Laser alignment of 1,2,5-oxadiazole at 100 GW/cm²

Treat 1,2,5-oxadiazole (SMILES c1cnon1) as a rigid rotor with polarizabilities 6.5, 6.55 and 3.79 Å³ along its principal axes of inertia a, b and c (B3LYP/def2-SVPD), in a linearly polarized, nonresonant laser. With no angular momentum about the polarization, a state is a function of the polarization's direction n = (x, y, z) in that frame. In GHz, with L = −i n×∇ on the unit sphere, rounded rotational constants, a coupling of 0.3163 per Å³·GW/cm² and an isotropic shift dropped,

H = 10.5 L_x² + 9.77 L_y² + 5.07 L_z² − 85.7x² − 87.3y².

Ignoring nuclear spin, bound the ground level E, the distance δ to the lowest level that is odd under n → −n, and the alignment ⟨y²⟩. All claims are about this model, not about experiment.

Bounds, including derived ones, are rounded outwards (lower ones down, upper ones up). Percentages come from the printed numbers.

Write X = x², Y = y² and Z = z², so that X + Y + Z = 1. Since ‖(iL_x − w·yz)ψ‖² ≥ 0, L_x² ≥ w(Z − Y) − w²YZ for any real w, and cyclically for the other axes. The choices w = (−1.95, 1.97, 0.07) give

10.5 L_x² ≥ −20.475(Z − Y) − 39.92625YZ,
9.77 L_y² ≥ 19.2469(X − Z) − 37.916393ZX,
5.07 L_z² ≥ 0.3549(Y − X) − 0.024843XY,

so H ≥ U ≈ −66.808X − 66.47Y − 39.722Z − 39.926YZ − 37.916ZX − 0.025XY. A quadratic on a triangle is lowest at a corner, or at a stationary point of an edge or of the inside. The corners give −66.808, −66.470 and −39.722, and the stationary points −67.557 at (0, 0.835, 0.165) and −67.581 at (0.857, 0, 0.143). Hence E ≥ −67.59, where the potential alone gives −87.3.

The table shows what each square is worth, with the other w's optimized again. If the w's add to zero, U is the local energy of the exponential of a quadratic form, as in Barta's method. Slack is the distance to the best upper bound below, −65.6692028, relative to the zero-point energy 21.6.

choice | bound | slack
all three free | −67.59 | 8.9%
sum zero: (−1.985, 1.942, 0.043) | −67.59 | 8.9%
without 10.5 L_x² | −77.7 | 56%
without 9.77 L_y² | −76.7 | 51%
without 5.07 L_z² | −67.66 | 9.2%

Here the third free parameter gains almost nothing over Barta's form.

From above, a constant has energy −173/3, so E ≤ −57.66, too high by 37% of the zero-point energy. To converge, keep the spherical harmonics of one parity up to degree J (Ritz's upper bound), and among the rest replace the potential by −87.3. That lowers H and leaves only degree J + 2 coupled, while higher degrees lie above 5.07(J + 4)(J + 5) − 87.3.

J (even, odd) | E | odd level | δ | time
0, 1 | [−73, −57] | [−58.1, −54.0] | [−2, 19] | 10 ms
2, 3 | [−65.72, −65.48] | [−56.783, −56.747] | [8.69, 8.98] | 10 ms
4, 5 | [−65.66931, −65.66830] | [−56.777300, −56.777214] | [8.8910, 8.8921] | 10 ms
6, 7 | [−65.6692042, −65.6692028] | [−56.777293074, −56.777292998] | [8.89190, 8.89192] | 20 ms

This passes the three squares at J = 2. Without the laser δ would be 14.84, so it is now 0.60 of that. E is concave in the coefficient 87.3 of −y², with slope −⟨y²⟩. It is at least −65.2998 at 86.4 and −66.0436 at 88.2, and at most −65.6692 midway. So (−65.2998 + 65.6692)/0.9 ≤ ⟨y²⟩ ≤ (−65.6692 + 66.0436)/0.9, and the b axis of 1,2,5-oxadiazole has 0.4104 ≤ ⟨y²⟩ ≤ 0.4160. The last Ritz state has means (0.41, 0.413, 0.177) for (X, Y, Z), uncertified.

Gaps and ratios use the printed bounds unless stated. Intermediate decimals and uncertified values are each rounded from full precision.